Ground state of a quantum graph with two independent loops and seven Dirichlet ends

The wires are AB, AC, AI, BD, CE, DG, EF, FH, GI, HI, BO, CO, DO, EO, FO, GO, HO of length 1. On each, the Hamiltonian is −d²/dx². At an end marked O, ψ = 0. At the vertices A to I, ψ is continuous and its outgoing slopes add up to zero. Bound the lowest level λ₁.

Bounds are rounded outwards (lower ones down, upper ones up), and the tabulated energies are rounded up. Gaps come from the printed bounds.

The total length is 17, and every point has two routes to O that share no wire, so rearrangement onto an interval gives λ₁ ≥ π²/289 ≥ 0.0341.

The torsion function w solves −w″ = 1. Its vertex values, named after the vertices, obey Σ(own − neighbour's)/ℓ = Σℓ/2, summed over a vertex's wires, of lengths ℓ:

6A − 2B − 2C − 2I = 3
−2A + 6B − 2D = 3
−2A + 6C − 2E = 3
−2B + 6D − 2G = 3
−2C + 6E − 2F = 3
−2E + 6F − 2H = 3
−2D + 6G − 2I = 3
−2F + 6H − 2I = 3
−2A − 2G − 2H + 6I = 3

So (A, B, C, D, E, F, G, H, I) = (228, 168, 165, 153, 144, 144, 168, 165, 228)/82.

wire | ℓ | w, with x from the first end | maximum | ∫w | ∫w²
AB | 1 | 114/41 − 19x/82 − x²/2 | 114/41 at A | 2.498 | 6.286
AC | 1 | 114/41 − 11x/41 − x²/2 | 114/41 at A | 2.480 | 6.199
AI | 1 | 114/41 + x/2 − x²/2 | 2.9055 at x = 1/2 | 2.864 | 8.203
BD | 1 | 84/41 + 13x/41 − x²/2 | 2.099 at x = 13/41 | 2.041 | 4.168
CE | 1 | 165/82 + 10x/41 − x²/2 | 2.042 at x = 10/41 | 1.967 | 3.878
DG | 1 | 153/82 + 28x/41 − x²/2 | 2.099 at x = 28/41 | 2.041 | 4.168
EF | 1 | 72/41 + x/2 − x²/2 | 1.881 at x = 1/2 | 1.839 | 3.385
FH | 1 | 72/41 + 31x/41 − x²/2 | 2.042 at x = 31/41 | 1.967 | 3.878
GI | 1 | 84/41 + 101x/82 − x²/2 | 114/41 at I | 2.498 | 6.286
HI | 1 | 165/82 + 52x/41 − x²/2 | 114/41 at I | 2.480 | 6.199
BO | 1 | 84/41 − 127x/82 − x²/2 | 84/41 at B | 1.108 | 1.578
CO | 1 | 165/82 − 62x/41 − x²/2 | 2.012 at C | 1.089 | 1.526
DO | 1 | 153/82 − 56x/41 − x²/2 | 1.866 at D | 1.016 | 1.324
EO | 1 | 72/41 − 103x/82 − x²/2 | 72/41 at E | 0.961 | 1.183
FO | 1 | 72/41 − 103x/82 − x²/2 | 72/41 at F | 0.961 | 1.183
GO | 1 | 84/41 − 127x/82 − x²/2 | 84/41 at G | 1.108 | 1.578
HO | 1 | 165/82 − 62x/41 − x²/2 | 2.012 at H | 1.089 | 1.526

For a positive function, the least value of −w″/w is a lower bound (Barta), so λ₁ ≥ 1/max w ≥ 0.3441. As a trial state, w gives λ₁ ≤ ∫w/∫w² ≈ 30.01/62.55, at most 0.4798.

Grounding one more vertex (ψ = 0 there) gives a lowest level of at most λ₂. The new torsion function peaks at 1.581 for A, 2.213 for B, 2.286 for C, 2.414 for D, 2.581 for E, 2.581 for F, 2.213 for G, 2.286 for H and 1.581 for I. With A grounded it has B = 63/68, C = 63/68, D = 87/68, E = 87/68, F = 24/17, G = 24/17, H = 99/68, I = 99/68 and peaks on HI, so Barta gives λ₂ ≥ 0.632.

With more digits, the energy of w is 30.008/62.548 ≈ 0.47976, and its variance is 17/62.548 − 0.47976² ≈ 0.04162. Temple's bound is 0.47976 − 0.04162/(0.632 − 0.47976), so λ₁ ≥ 0.2063, no better than Barta's 0.3441. Each further step solves −v″ = w and replaces w by v. The table gives its energy and variance, and Temple's bound both with λ₂ ≥ 0.632 and with λ₂ ≥ 1.05, which an exact count of levels proves.

step | upper | variance | lower, with 0.632 | with 1.05 | smaller gap/upper | time so far
1 | 0.47977 | 0.04162 | 0.2063 | 0.4067 | 15% | <1 ms
2 | 0.4705 | 0.000813 | 0.4654 | 0.4690 | 0.32% | 2 ms
3 | 0.469803 | 8.0×10⁻⁵ | 0.46930 | 0.46966 | 0.030% | 4 ms
4 | 0.4697181 | 1.08×10⁻⁵ | 0.469651 | 0.469699 | 0.0041% | 6 ms